Casimir inequalities for a spin-½ Heisenberg strip with three sites, one heptagon and one octagon per cell

Each cell n ∈ ℤ has spins aₙ, bₙ and cₙ of length ½ (ħ = 1), and

H = Σₙ [2 aₙ·aₙ₊₁ + aₙ·bₙ₊₁ + cₙ·aₙ₊₂ + bₙ·cₙ₊₁].

Bound the ground-state energy per cell, e, in exact rationals by adding angular momenta.

Bounds and percentage ranges are rounded outwards (lower ends down, upper ends up), but a fraction's decimal after ≈ is rounded to the nearest. The gap and percentages come from the printed bounds.

Averaged over n, let x = ⟨aₙ·aₙ₊₁⟩, y = ⟨aₙ·bₙ₊₁ + cₙ·aₙ₊₂⟩/2 and z = ⟨bₙ·cₙ₊₁⟩, so that e = 2x + 2y + z. A block here is two groups of spins, with one coupling inside each and one between them. The pairs in a group of total length A add up to [A(A + 1) − Σs(s + 1)]/2, and groups of lengths A ≥ B have a scalar product in [−B(A + 1), AB]. A block's lowest level, averaged over its images under the lattice's symmetries, is a linear inequality on the means, and a linear program combines these.

Single bonds give x ≥ −3/4, y ≥ −3/4 and z ≥ −3/4, so e ≥ −3/2 − 3/2 − 3/4 = −15/4 = −3.75.

Blocks of three spins:
- a₂·(a₁ + a₃) ≥ −½×(1 + 1), so x ≥ −1/2 (the last optimum had −3/4).
- a₃·(c₁ + b₄) ≥ −½×(1 + 1), so y ≥ −1/2 (was −3/4).
- b₂·(a₁ + c₃) ≥ −½×(1 + 1), so y + z ≥ −1 (was −3/2).
Then e = 2x + y + (y + z) ≥ −1 − 1/2 − 1 = −5/2 = −2.5. An optimal point is x = −1/2, y = −1/2, z = −1/2.

Blocks of four spins:
- a₂·(a₁ + a₃ + b₃) ≥ −½×(3/2 + 1), so 2x + y ≥ −5/4 (was −3/2).
Then e = (2x + y) + (y + z) ≥ −5/4 − 1 = −9/4 = −2.25. An optimal point is x = −5/12, y = −5/12, z = −7/12. Such blocks of five or six gain nothing in x, y and z alone.

Bring in the uncoupled p = ⟨aₙ·cₙ + bₙ·aₙ₊₁⟩/2, q = ⟨aₙ·aₙ₊₂⟩ and r = ⟨aₙ·cₙ₊₂ + bₙ·aₙ₊₃⟩/2, which must cancel in the end:
- a₃·(c₁ + a₂ + a₄ + b₄) ≥ −½×(2 + 1), so x + y ≥ −3/4 (was −5/6).
- (a₁ + a₂ + a₃)² ≥ 3/4 (spin ½ or more) puts its three pairs' sum at or above (3/4 − 3×3/4)/2, so 2x + q ≥ −3/4.
- (a₁ + b₂ + c₃)² ≥ 3/4 (spin ½ or more) puts its three pairs' sum at or above (3/4 − 3×3/4)/2, so y + z + r ≥ −3/4.
- With b₁ + c₂ of length 0 or 1, −2 a₂·(b₁ + c₂) + b₁·c₂ is at least 0 − 3/4 = −3/4 or −1 + 1/4 = −3/4, so z − 4p ≥ −3/4.
- With a₃ + c₃ of length 0 or 1, −2 a₁·(a₃ + c₃) + a₃·c₃ is at least 0 − 3/4 = −3/4 or −1 + 1/4 = −3/4, so p − 2q − 2r ≥ −3/4.
Then e = (18/17)(x + y) + (8/17)(2x + q) + (8/17)(y + z) + (8/17)(y + z + r) + (1/17)(z − 4p) + (4/17)(p − 2q − 2r) ≥ −27/34 − 6/17 − 8/17 − 6/17 − 3/68 − 3/17 = −149/68 ≈ −2.1912. An optimal point is x = −15/34, y = −21/68, z = −47/68, p = 1/68, q = 9/68, r = 1/4.

All two-group blocks of up to six among nine consecutive spins (ordered a₁, b₁, c₁, a₂, …), with 16 unknowns, give e ≥ −2.1360 from 13 inequalities, a separate certificate that is not printed. The uncoupled p, q and r were picked with hindsight, by trying subsets of the means in this program's certificate.

From above, take products of blocks in which two groups at full length are coupled to their least total spin. The projection theorem gives the moments, and a bond between blocks has their product. Periods of 1, 2 and 3 cells were searched.
- Single spins, repeated every two cells: point a₁, b₂, c₂ up and b₁, c₁, a₂ down. Then x = −1/4, y = (2×1/4 − 2×1/4)/4 = 0 and z = −1/4, so e ≤ −3/4 = −0.75.
- Pairs, repeated every two cells: couple a₁ with a₂ to a singlet, so that ⟨a₁·a₂⟩ = −3/4; likewise b₁ with c₂; likewise b₂ with c₃. Then x = (−3/4 + 0)/2 = −3/8, y = 0 and z = −3/4, so e ≤ −3/2 = −1.5.
- Up to five spins: nothing lower was found.

Numerically, locally translation-invariant density matrices on 11 spins certify e ≥ −1.891 (1 s for the best cluster tried), and a matrix-product state of bond dimension 32 certifies e ≤ −1.756 (1 s). The gap between the rational bounds −2.1360 (from all two-group blocks) and −3/2 is 0.636, about 36% of |e| ≈ 1.756. By the numerical bounds, the rational lower bound's own error is 38 to 60% of that gap.

The matrix-product state has x = −0.375, y = −0.174, z = −0.658, p = −0.005, q = 0.122 and r = 0.120 (uncertified). Its excess over −149/68, which includes its own error, is the sum of each inequality's slack times its multiplier:

inequality | slack | multiplier | product
x + y ≥ −3/4 | 0.201 | 18/17 | 0.213
2x + q ≥ −3/4 | 0.122 | 8/17 | 0.057
y + z ≥ −1 | 0.168 | 8/17 | 0.079
y + z + r ≥ −3/4 | 0.038 | 8/17 | 0.018
z − 4p ≥ −3/4 | 0.112 | 1/17 | 0.007
p − 2q − 2r ≥ −3/4 | 0.261 | 4/17 | 0.061

These products, from the rounded means, add up to 0.435.

With coupling J on the y and z bonds, e = 2x + 2Jy + Jz. Leaving out the uncoupled pairs, the inequalities above give:

J | optimal x, y, z | e ≥
0 to 2 | −1/2, −1/4, −3/4 | −1 − (5/4)J
2 to 8 | −1/4, −1/2, −1/2 | −1/2 − (3/2)J